Energy bounds for the spin-½ XX–Heisenberg chain with period-doubling bonds

An infinite chain has spins Sₙ of length ½ (ħ = 1). A bond of type A adds 0.5 (SˣₙSˣₙ₊₁ + SʸₙSʸₙ₊₁) to H, and one of type B adds Sₙ·Sₙ₊₁. The letters are those of the infinite word that A → AB, B → AA generates. Bound the ground-state energy per site, e.

Bounds are rounded outwards (lower ones down, upper ones up). Gaps come from the printed bounds.

The word begins ABAAABABABAAABAAABAAABAB. The letter counts transform by [[1, 2], [1, 0]], with leading eigenvalue 2, so A and B have frequencies 2/3 and 1/3. Counting longer words in the substituted ones gives theirs likewise. Share each term equally among the windows of three spins that hold it. H is the sum of the windows' operators, so e is at least the mean of their lowest levels.

bonds | frequency | operator | lowest level
AA | 1/3 | 0.25 (Sˣ₁Sˣ₂ + Sʸ₁Sʸ₂) + 0.25 (Sˣ₂Sˣ₃ + Sʸ₂Sʸ₃) | −√2/8 ≈ −0.1768
AB | 1/3 | 0.25 (Sˣ₁Sˣ₂ + Sʸ₁Sʸ₂) + 0.5 S₂·S₃ | −0.3906
BA | 1/3 | 0.5 S₁·S₂ + 0.25 (Sˣ₂Sˣ₃ + Sʸ₂Sʸ₃) | −0.3906

So e ≥ −0.3194.

On four spins equal shares give −0.3262. Shares may depend on the word, if they still add up along the chain. These optimized and rounded ones do better:

bonds | frequency | operator | lowest level
AAA | 1/6 | 0.1 (Sˣ₁Sˣ₂ + Sʸ₁Sʸ₂) + 0.3 (Sˣ₂Sˣ₃ + Sʸ₂Sʸ₃) + 0.1 (Sˣ₃Sˣ₄ + Sʸ₃Sʸ₄) | −√13/20 ≈ −0.1803
AAB | 1/6 | 0.1 (Sˣ₁Sˣ₂ + Sʸ₁Sʸ₂) + 0.4 (Sˣ₂Sˣ₃ + Sʸ₂Sʸ₃) + 0.5 S₃·S₄ | −0.4611
ABA | 1/3 | 0 | 0
BAA | 1/6 | 0.5 S₁·S₂ + 0.4 (Sˣ₂Sˣ₃ + Sʸ₂Sʸ₃) + 0.1 (Sˣ₃Sˣ₄ + Sʸ₃Sʸ₄) | −0.4611
BAB | 1/6 | 0.5 S₁·S₂ + 0.5 (Sˣ₂Sˣ₃ + Sʸ₂Sʸ₃) + 0.5 S₃·S₄ | −0.7812

So e ≥ −0.3140.

On five spins equal shares give −0.3118. These optimized and rounded ones do better:

bonds | frequency | operator | lowest level
AAAB | 1/6 | 0.02 (Sˣ₁Sˣ₂ + Sʸ₁Sʸ₂) + 0.1 (Sˣ₂Sˣ₃ + Sʸ₂Sʸ₃) + 0.04 (Sˣ₃Sˣ₄ + Sʸ₃Sʸ₄) + 0.02 S₄·S₅ | −0.0690
AABA | 1/6 | 0.16 (Sˣ₁Sˣ₂ + Sʸ₁Sʸ₂) + 0.28 (Sˣ₂Sˣ₃ + Sʸ₂Sʸ₃) + 0.48 S₃·S₄ + 0.16 (Sˣ₄Sˣ₅ + Sʸ₄Sʸ₅) | −0.4670
ABAA | 1/6 | 0.16 (Sˣ₁Sˣ₂ + Sʸ₁Sʸ₂) + 0.48 S₂·S₃ + 0.28 (Sˣ₃Sˣ₄ + Sʸ₃Sʸ₄) + 0.16 (Sˣ₄Sˣ₅ + Sʸ₄Sʸ₅) | −0.4670
ABAB | 1/6 | 0.16 (Sˣ₁Sˣ₂ + Sʸ₁Sʸ₂) + 0.46 S₂·S₃ + 0.08 (Sˣ₃Sˣ₄ + Sʸ₃Sʸ₄) + 0.04 S₄·S₅ | −0.3841
BAAA | 1/6 | 0.02 S₁·S₂ + 0.04 (Sˣ₂Sˣ₃ + Sʸ₂Sʸ₃) + 0.08 (Sˣ₃Sˣ₄ + Sʸ₃Sʸ₄) + 0.02 (Sˣ₄Sˣ₅ + Sʸ₄Sʸ₅) | −0.0598
BABA | 1/6 | 0.04 S₁·S₂ + 0.1 (Sˣ₂Sˣ₃ + Sʸ₂Sʸ₃) + 0.46 S₃·S₄ + 0.16 (Sˣ₄Sˣ₅ + Sʸ₄Sʸ₅) | −0.3853

So e ≥ −0.3054.

From above, cut the chain into blocks in symmetrized ground states, so that cut bonds average to zero. For example, open blocks have ground energies −0.250 for A, −0.750 for B, −0.559 for AAA, −1.025 for AAB, −0.873 for ABA and −1.516 for BAB. Optimized cuts give e ≤ −0.291 for blocks of up to 2 spins, −0.2970 for 4, −0.2989 for 6, −0.3002 for 8, −0.3005 for 10, −0.3009 for 12 and −0.3012 for 14. With up to six, the main blocks are BAAAB (40% of the spins), AABAB (17%) and BABAA (17%). After 10 substitutions A and B become blocks of 1024 and 1024 spins that tile the chain with the frequencies of A and B. On them, matrix-product states of bond dimension 16 have energies of at most −309.7808 and −309.7808, so the mean energy over the mean length gives e ≤ −0.30252.

In the optimized lower bounds below, each window may pass to the next any operator on their common spins, which can beat the shares printed above. A gap is the distance to −0.30252, as a fraction of |e| ≈ 0.30252.

spins | words | equal shares | gap | optimized | gap | time
3 | 3 | −0.3194 | 5.6% | −0.3194 | 5.6% | 0.06 s
4 | 5 | −0.3262 | 7.8% | −0.314 | 3.8% | 0.2 s
5 | 6 | −0.3118 | 3.1% | −0.3051 | 0.85% | 0.5 s
6 | 8 | −0.314 | 3.8% | −0.3048 | 0.75% | 1 s
7 | 10 | −0.3089 | 2.1% | −0.30344 | 0.30% | 12 s

Hence −0.30344 ≤ e ≤ −0.30252. The lower bound comes from the optimized windows of seven spins in this table, by a separate certificate that is not printed.